Density-matrix bounds for 2-pyrone (C₅H₄O₂) as the C1–O1 bond stretches, (10e, 9o)

The model geometry is planar Cs, with these bond lengths in Å: C1–O1 1.20; C1–C2 1.45; C1–O2 1.39; C2–C3 1.35; C3–C4 1.42; C4–C5 1.35; C5–O2 1.33; C2–H1 1.08; C3–H2 1.08; C4–H3 1.08; C5–H4 1.08. Angles: C4–C3–C2 120°, C1–C2–C3 121°, C5–C4–C3 118°, O1–C1–C2 126°, H2–C3–C2 121°, H1–C2–C3 123°, H3–C4–C3 121°, H4–C5–C4 124°. From there C1–O1 is set to r = 1.2, 1.4, 1.7, 2, 2.4 and 3 Å, the pieces moving rigidly. At each point H is the Coulomb Hamiltonian of 10 electrons in the 9 natural orbitals of a ¹A′ CASSCF/6-31G solution, with 20 inner orbitals (20 a′) kept full. This finite model is defined by its integrals in double precision, and its lower bounds say nothing about the continuum.

Orbitals at 1.2 Å (Cs labels; main atomic weights):
1 (a″): π(C5–O2, C1–O2); O2 2p 84%
2 (a′): σ(C1–O1); O1 2p 65%, C1 2p 24%
3 (a″): π(C1–O1, C1–C2); O1 2p 46%, C1 2p 30%
4 (a″): π(C3–C4, C4–C5); C4 2p 36%, C3 2p 24%, C5 2p 19%
5 (a″): π(C2–C3, C4–C5); C2 2p 34%, C5 2p 22%, C3 2p 15%
6 (a″): π*(C–C, C–O); C5 2p 30%, C2 2p 28%, C3 2p 24%
7 (a″): π*(C–O, C–C); C4 2p 27%, C1 2p 25%, O1 2p 17%
8 (a″): π*(C–O, C–C); C1 2p 29%, C2 2p 20%, C3 2p 15%
9 (a′): σ*(C1–O1); C1 2p 26%, C1 2s 25%, O1 2p 24%, non-valence 11%

E(r) is H's lowest singlet eigenvalue, in millihartree (mEh) from −341.214 hartree. The correlation energy will mean its depth below the restricted Hartree–Fock solution of H that is reached from Φ, the closed-shell determinant of these orbitals with most weight in that state. How do the lower bounds hold up along this path, and do MP2 or coupled cluster fall below them?

Energy bounds are rounded outwards (lower ones down, upper ones up), and MP2, CCSD and CCSD(T) energies towards E. The bounds' gaps, and the percentages that follow, come from the printed numbers.

⟨H⟩ is linear in the one- and two-electron density matrices (the moments), so its minimum under conditions that every state obeys is a lower bound, here certified in interval arithmetic. The minimizing moments are called the optimum. With annihilators a, occupations n = a†a and their total N, ⟨B†B⟩ ≥ 0 for any linear combination B of monomials aa (D), a†a† (Q) or a†a (G). For aaa (T1) or a†aa (T2), the three-electron terms cancel in ⟨B†B + BB†⟩ ≥ 0. The moments are spin-invariant, and obey the sum rules ⟨X(N − 10)⟩ = ⟨XS_z⟩ = 0 for X = 1 or a†a.

Full CI gives the trial state Ψ (¹A′), which is numerically exact, so the gaps below are the lower bounds' own slack.
r | natural occupations | weight of Φ | correlation energy | E ≤
1.2 Å | 2.00 1.98 1.94 1.93 1.88 0.12 0.08 0.05 0.02 | 0.87 | 132 | −132.590
1.4 Å | 1.99 1.96 1.94 1.92 1.87 0.13 0.10 0.05 0.04 | 0.85 | 153 | −112.285
1.7 Å | 1.99 1.94 1.90 1.90 1.80 0.20 0.11 0.10 0.06 | 0.79 | 175 | −28.52
2 Å | 1.99 1.94 1.89 1.77 1.61 0.39 0.23 0.11 0.06 | 0.66 | 169 | 40.11
2.4 Å | 2.00 1.93 1.88 1.46 1.21 0.79 0.54 0.13 0.07 | 0.38 | 167 | 81.94
3 Å | 2.00 1.93 1.87 1.16 1.04 0.96 0.84 0.13 0.07 | 0.22 | 178 | 93.82

Lower bounds, with each gap as a share of the correlation energy:
r | DQ | DQG | DQG+T1 | DQG+T1+T2
1.2 Å | −1052 (697%) | −144.25 (8.8%) | −136.54 (3.0%) | −132.985 (0.30%)
1.4 Å | −1354 (812%) | −128.40 (11%) | −118.27 (3.9%) | −113.241 (0.62%)
1.7 Å | −1466 (821%) | −53.3 (14%) | −38.74 (5.8%) | −31.29 (1.6%)
2 Å | −1453 (883%) | 7.8 (19%) | 25.93 (8.4%) | 35.23 (2.9%)
2.4 Å | −1398 (886%) | 50.0 (19%) | 68.66 (8.0%) | 76.41 (3.3%)
3 Å | −1331 (800%) | 68.1 (14%) | 84.41 (5.3%) | 89.82 (2.2%)
mean seconds | 0.4 | 0.5 | 1.3 | 13

Next is the DQG optimum, uncertified. An eigenvalue is the least value of a condition's mean square over B with coefficients of norm 1 (– if above −10⁻⁵).
r | DQG gap | largest difference from Ψ's occupations | T1 eigenvalue | T2 eigenvalue | gap closed by T1
1.2 Å | 11.66 | 0.016 | −0.010 | −0.016 | 66%
1.4 Å | 16.115 | 0.027 | −0.014 | −0.021 | 63%
1.7 Å | 24.78 | 0.035 | −0.022 | −0.031 | 59%
2 Å | 32.31 | 0.034 | −0.038 | −0.052 | 56%
2.4 Å | 31.94 | 0.12 | −0.065 | −0.089 | 58%
3 Å | 25.72 | 0.14 | −0.062 | −0.098 | 63%

At 1.2 Å, Ψ has the leading weights |222220000⟩ 0.873, |222202000⟩ 0.027, |222111100⟩ 0.020 (digits are occupations of that point's natural orbitals, in order). The DQG optimum violates T2, for example on orbitals 2 [σ(C1–O1)], 7 [π*(C–O, C–C)] and 9 [σ*(C1–O1)]. Take B₁ = a†₂↓a₇↑a₂↑ and B₂ = a†₉↓a₉↑a₇↑ (braces are anticommutators).
rounded mean of | Ψ | DQG
{B₁†, B₁} = n₂↑(1−n₂↓)n₇↑ + (1−n₂↑)n₂↓(1−n₇↑) = n₂↓ − n₂↑n₂↓ + n₂↑n₇↑ − n₂↓n₇↑ | 0.0066 | 0.0089
{B₂†, B₂} = n₇↑n₉↑(1−n₉↓) + (1−n₇↑)(1−n₉↑)n₉↓ | 0.0047 | 0.0016
{B₁†, B₂} = −[n₇↑ + (1−n₇↑)]a†₂↑a†₉↓a₉↑a₂↓ = −a†₂↑a†₉↓a₉↑a₂↓ | 0.0051 | 0.0055
In the last column the cross term's size exceeds the Cauchy–Schwarz limit √(0.0089×0.0016) = 0.0038. For B = B₁ − 2B₂, ⟨B†B + BB†⟩ = 0.0089 + 4×0.0016 − 4×0.0055 = −0.0067, against 0.0050 in Ψ. Alone, this 2×2 block gives E ≥ −144.21, closing 0.3% of the gap.

That optimum also violates T1, for example on orbitals 2 [σ(C1–O1)], 3 [π(C1–O1, C1–C2)] and 9 [σ*(C1–O1)]. Take B₁ = a₉↓a₃↑a₂↑ and B₂ = a₉↑a₃↓a₂↑.
rounded mean of | Ψ | DQG
{B₁†, B₁} = n₂↑n₃↑n₉↓ + (1−n₂↑)(1−n₃↑)(1−n₉↓) = 1 − n₂↑ − n₃↑ − n₉↓ + n₂↑n₃↑ + n₂↑n₉↓ + n₃↑n₉↓ | 0.0041 | 0.0026
{B₂†, B₂} = n₂↑n₃↓n₉↑ + (1−n₂↑)(1−n₃↓)(1−n₉↑) | 0.0007 | −0.0001
{B₁†, B₂} = [n₂↑ + (1−n₂↑)]a†₃↑a†₉↓a₉↑a₃↓ = a†₃↑a†₉↓a₉↑a₃↓ | 0.0012 | 0.0025
The last column's −0.0001 for B₂ is already impossible, and the cross term makes it worse. For B = B₁ − B₂, ⟨B†B + BB†⟩ = 0.0026 − 0.0001 − 2×0.0025 = −0.0025, against 0.0024 in Ψ. Alone, this 2×2 block gives E ≥ −144.23, closing 0.2% of the gap.

At 2 Å, where the DQG gap is largest in mEh, Ψ has the leading weights |222220000⟩ 0.655, |222202000⟩ 0.103, |222111100⟩ 0.056. The DQG optimum violates T1, for example on orbitals 4 [σ(C1–O1)], 5 [π(C1–O1)] and 7 [σ*(C1–O1)]. Take B₁ = a₇↑a₅↑a₄↓ and B₂ = a₇↑a₅↓a₄↑.
rounded mean of | Ψ | DQG
{B₁†, B₁} = n₄↓n₅↑n₇↑ + (1−n₄↓)(1−n₅↑)(1−n₇↑) = 1 − n₄↓ − n₅↑ − n₇↑ + n₄↓n₅↑ + n₄↓n₇↑ + n₅↑n₇↑ | 0.042 | 0.053
{B₂†, B₂} = n₄↑n₅↓n₇↑ + (1−n₄↑)(1−n₅↓)(1−n₇↑) | 0.026 | 0.008
{B₁†, B₂} = [n₇↑ + (1−n₇↑)]a†₄↓a†₅↑a₅↓a₄↑ = a†₄↓a†₅↑a₅↓a₄↑ | −0.030 | −0.040
In the last column the cross term's size exceeds the Cauchy–Schwarz limit √(0.053×0.008) = 0.021. For B = B₁ + B₂, ⟨B†B + BB†⟩ = 0.053 + 0.008 − 2×0.040 = −0.019, against 0.008 in Ψ. Alone, this 2×2 block gives E ≥ 8.4, closing 1.9% of the gap.

That optimum also violates T2, for example on orbitals 4 [σ(C1–O1)], 6 [π*(C1–O1, C1–O2)] and 7 [σ*(C1–O1)]. For B = a†₆↓a₇↑a₄↑, {B†, B} = n₄↑(1−n₆↓)n₇↑ + (1−n₄↑)n₆↓(1−n₇↑) = n₆↓ − n₄↑n₆↓ + n₄↑n₇↑ − n₆↓n₇↑ has the mean 0.004 in Ψ, but −0.015 in that optimum. Alone, this inequality gives E ≥ 8.1, closing 0.9% of the gap.

At 3 Å, Ψ has the leading weights |222220000⟩ 0.216, |222111100⟩ 0.204, |222202000⟩ 0.190. The DQG optimum violates T2, for example on orbitals 4 [σ(C1–O1)], 5 [mixed π], 6 [π*(C1–O1)] and 7 [σ*(C1–O1)]. Take B₁ = a†₅↓a₆↑a₄↑ and B₂ = a†₄↓a₇↑a₄↑.
rounded mean of | Ψ | DQG
{B₁†, B₁} = n₄↑(1−n₅↓)n₆↑ + (1−n₄↑)n₅↓(1−n₆↑) = n₅↓ − n₄↑n₅↓ + n₄↑n₆↑ − n₅↓n₆↑ | 0.370 | 0.434
{B₂†, B₂} = n₄↑(1−n₄↓)n₇↑ + (1−n₄↑)n₄↓(1−n₇↑) | 0.158 | 0.043
{B₁†, B₂} = −[n₄↑ + (1−n₄↑)]a†₄↓a†₆↑a₇↑a₅↓ = −a†₄↓a†₆↑a₇↑a₅↓ | −0.233 | −0.195
In the last column the cross term's size exceeds the Cauchy–Schwarz limit √(0.434×0.043) = 0.137. For B = B₁ + 2B₂, ⟨B†B + BB†⟩ = 0.434 + 4×0.043 − 4×0.195 = −0.174, against 0.070 in Ψ. Alone, this 2×2 block, the better of two tried, gives E ≥ 68.4, closing 1.2% of the gap.

MP2, CCSD (iterated from the CISD amplitudes) and CCSD(T) are floating-point values for the same H, on the restricted Hartree–Fock solution that Φ relaxes to. A – means that the method was not run, the reference being too poor, or did not converge.
r | HOMO–LUMO gap (hartree) | MP2 | CCSD | CCSD(T)
1.2 Å | 0.45 | −94.7 | −130.96 | −132.12
1.4 Å | 0.43 | −70.5 | −108.7 | −111.35
1.7 Å | 0.41 | 44.8 | −18.3 | −27.71
2 Å | 0.43 | 147.7 | 58.0 | 42.9
2.4 Å | 0.42 | 202.5 | 106.0 | 84.6
3 Å | 0.41 | 230.6 | – | –
All the values shown lie above the upper bounds, and so above E.

One point's lower bound and another's upper bound enclose E(3 Å) − E(1.2 Å), which the trial energies put at 226.41.
conditions | at least | at most | width over that
DQG | 68.1 − (−132.590) = 200.69 | 93.82 − (−144.25) = 238.07 | 17%
DQG+T1 | 84.41 − (−132.590) = 217 | 93.82 − (−136.54) = 230.36 | 5.9%
DQG+T1+T2 | 89.82 − (−132.590) = 222.41 | 93.82 − (−132.985) = 226.805 | 1.9%
DQG proves that 1.2 Å is the lowest of these points in this orbital space, whereas DQ cannot rule out 1.4 Å, 1.7 Å, 2 Å, 2.4 Å or 3 Å.